Ground state of a quantum graph with one independent loop and four Dirichlet ends

The wires are AB, AE, BE, CF, EG, GO, GO of length 1; BC, CD, FH, AO, FO of length 2. On each, the Hamiltonian is −d²/dx². At an end marked O, ψ = 0. At the vertices A to H, ψ is continuous and its outgoing slopes add up to zero. Bound the lowest level λ₁.

Bounds are rounded outwards (lower ones down, upper ones up), and the tabulated energies are rounded up. Gaps come from the printed bounds.

The total length is 17, and cutting CD or FH would isolate a part from O, so rearrangement onto an interval with one free end gives λ₁ ≥ π²/1156 ≥ 0.00853.

The torsion function w solves −w″ = 1. Its vertex values, named after the vertices, obey Σ(own − neighbour's)/ℓ = Σℓ/2, summed over a vertex's wires, of lengths ℓ:

5A − 2B − 2E = 4
−2A + 5B − C − 2E = 4
−B + 4C − D − 2F = 5
−C + D = 2
−2A − 2B + 6E − 2G = 3
−2C + 4F − H = 5
−2E + 6G = 3
−F + H = 2

So (A, B, C, D, E, F, G, H) = (726, 910, 1288, 1500, 693, 1106, 284, 1318)/106.

wire | ℓ | w, with x from the first end | maximum | ∫w | ∫w²
AB | 1 | 363/53 + 237x/106 − x²/2 | 8.585 at B | 7.800 | 61.1
AE | 1 | 363/53 + 10x/53 − x²/2 | 6.867 at x = 10/53 | 6.777 | 45.9
BC | 2 | 455/53 + 295x/106 − x²/2 | 12.15 at C | 21.403 | 231.2
BE | 1 | 455/53 − 82x/53 − x²/2 | 8.585 at B | 7.645 | 58.8
CD | 2 | 644/53 + 2x − x²/2 | 14.151 at D | 26.969 | 364.4
CF | 1 | 644/53 − 129x/106 − x²/2 | 12.15 at C | 11.376 | 129.7
EG | 1 | 693/106 − 178x/53 − x²/2 | 6.538 at E | 4.692 | 23.3
FH | 2 | 553/53 + 2x − x²/2 | 12.43 at H | 23.535 | 277.6
AO | 2 | 363/53 − 257x/106 − x²/2 | 6.849 at A | 7.516 | 36.1
FO | 2 | 553/53 − 447x/106 − x²/2 | 10.43 at F | 11.101 | 79.8
GO | 1 | 142/53 − 231x/106 − x²/2 | 2.679 at G | 1.423 | 2.6
GO | 1 | 142/53 − 231x/106 − x²/2 | 2.679 at G | 1.423 | 2.6

For a positive function, the least value of −w″/w is a lower bound (Barta), so λ₁ ≥ 1/max w ≥ 0.07066. As a trial state, w gives λ₁ ≤ ∫w/∫w² ≈ 131.66/1313.1, at most 0.1003.

A bound on λ₂ comes from the trace of the Green function. Between vertices it is the inverse R of the conductance matrix, and 159R has the lower triangle

A: 146
B: 110 170
C: 66 102 252
D: 66 102 252 570
E: 96 105 63 63 135
F: 44 68 168 168 42 218
G: 32 35 21 21 45 14 68
H: 44 68 168 168 42 218 14 536

Setting ψ = 0 at all vertices lowers no level, and reduces Σ1/λₙ by T = Σℓ(Rᵤᵤ + Rᵤᵥ + Rᵥᵥ)/3 = (426 + 377 + 1048 + 410 + 2148 + 638 + 248 + 1944 + 292 + 436 + 68 + 68)/477 = 2701/159. It leaves the lowest levels π²/4 and π²/4. So 1/λ₁ ≤ T + 4/π², or λ₁ ≥ 0.05749, and 1/λ₂ ≤ T + 8/π² − 1/0.1003, or λ₂ ≥ 0.127.

The energy of w is 131.66/1313.1 ≈ 0.1003, and its variance is 17/1313.1 − 0.1003² ≈ 0.00289. Temple's bound is 0.1003 − 0.00289/(0.127 − 0.1003), which leaves nothing. Each further step solves −v″ = w and replaces w by v. The table gives its energy and variance, and Temple's bound both with λ₂ ≥ 0.127 and with λ₂ ≥ 0.319, which an exact count of levels proves.

step | upper | variance | lower, with 0.127 | with 0.319 | smaller gap/upper | time so far
1 | 0.1003 | 0.00289 | no bound | 0.0870 | 13% | <1 ms
2 | 0.09658 | 6.6×10⁻⁵ | 0.09441 | 0.09628 | 0.31% | 2 ms
3 | 0.09634215 | 4.935×10⁻⁶ | 0.096181 | 0.096319 | 0.024% | 4 ms
4 | 0.0963233 | 4.1×10⁻⁷ | 0.0963099 | 0.0963214 | 0.0020% | 6 ms